A relativistic kinetic energy with a quartic potential in three dimensions

(a) A particle in three dimensions has H = √(p² + M²) + V with M = 1/2 and V = r⁴ (ħ = c = 1). Enclose its lowest energy E₀.
(b) As in (a), with M = 1.

Bounds are rounded outwards (lower ones down, upper ones up), and Kato's constant is rounded down. Gaps and percentages come from the rounded numbers as printed.

(a) As e^(−t|p|) preserves positivity, Barta's |p| ≥ (|p|φ)/φ holds for φ > 0. On the Poisson kernel b(b² + r²)^(−2), and on its integral over b, |p| acts as −∂/∂b. By Cauchy–Schwarz, √(p² + M²) ≥ k|p| + M√(1 − k²) for 0 ≤ k ≤ 1.

Kato's inequality has the constant 2/π > 5/8 here, so |p| ≥ (5/8)/r. With k = 12/13 and U = V + (12/13)((5/8)/r),
  r(U − 80/81) = r⁵ − 80r/81 + 15/26 = (r − 2/3)²(r³ + 4r²/3 + 4r/3 + 32/27) + 317/6318 ≥ 0
so E₀ ≥ 80/81 + 5/26 = 2485/2106 > 1.17.

φ = (1 + r²)^(−1) gives |p| ≥ 2/(1 + r²). With k = 12/13 and U = V + (12/13)(2/(1 + r²)),
  (r² + 1)(U − 36/25) = r⁶ + r⁴ − 36r²/25 + 132/325 = r²(r² − 2/5)² + (9/5)(r² − 4/9)² + 148/2925 ≥ 0
so E₀ ≥ 36/25 + 5/26 = 1061/650 > 1.63.

φ = (1 + r²)^(−2) gives |p| ≥ (3 − r²)/(1 + r²). With k = 24/25 and U = V + (24/25)((3 − r²)/(1 + r²)),
  (r² + 1)(U − 7/4) = r⁶ + r⁴ − 271r²/100 + 113/100 = r²(r² − 3/4)² + (5/2)(r² − 2/3)² + 73r²/1200 + 17/900 ≥ 0
so E₀ ≥ 7/4 + 7/50 = 189/100 = 1.89.

Upper bound. The state ψ = e^(−a²r²/2) has ⟨H⟩ ≤ √(3a²/2 + 1/4) + 15/(4a⁴), by concavity of the root. That is least near a = 1.66, and a = 5/3 gives E₀ ≤ √159/6 + 243/500 < 2.59.

So 1.89 ≤ E₀ ≤ 2.59, a gap of 36% of the height above M + min V (1.94). Numerically (uncertified) E₀ ≈ 2.436. On the same scale the lower bounds 1.17, 1.63 and 1.89 miss it by 65%, 42% and 28%, and the upper by 7.9%.

(b) Kato's inequality has the constant 2/π > 5/8 here, so |p| ≥ (5/8)/r. With k = 3/5 and U = V + (3/5)((5/8)/r),
  r(U − 3/4) = r⁵ − 3r/4 + 3/8 = (r − 5/8)²(r³ + 5r²/4 + 75r/64 + 1947/2048) + (53/2048)(r − 3/8)² ≥ 0
so E₀ ≥ 3/4 + 4/5 = 31/20 = 1.55.

φ = (1 + r²)^(−1) gives |p| ≥ 2/(1 + r²). With k = 4/5 and U = V + (4/5)(2/(1 + r²)),
  (r² + 1)(U − 32/25) = r⁶ + r⁴ − 32r²/25 + 8/25 = (r² − 2/5)²(r² + 9/5) + 4/125 ≥ 0
so E₀ ≥ 32/25 + 3/5 = 47/25 = 1.88.

φ = (1 + r²)^(−2) gives |p| ≥ (3 − r²)/(1 + r²). With k = 4/5 and U = V + (4/5)((3 − r²)/(1 + r²)),
  (r² + 1)(U − 31/20) = r⁶ + r⁴ − 47r²/20 + 17/20 = r²(r² − 1/2)² + 2(r² − 13/20)² + 1/200 ≥ 0
so E₀ ≥ 31/20 + 3/5 = 43/20 = 2.15.

Upper bound. The state ψ = e^(−a²r²/2) has ⟨H⟩ ≤ √(3a²/2 + 1) + 15/(4a⁴), by concavity of the root. That is least near a = 1.69, and a = 5/3 gives E₀ ≤ √186/6 + 243/500 < 2.76.

So 2.15 ≤ E₀ ≤ 2.76, a gap of 37% of the height above M + min V (1.64). Numerically (uncertified) E₀ ≈ 2.639. On the same scale the lower bounds 1.55, 1.88 and 2.15 miss it by 66%, 46% and 30%, and the upper by 7.4%.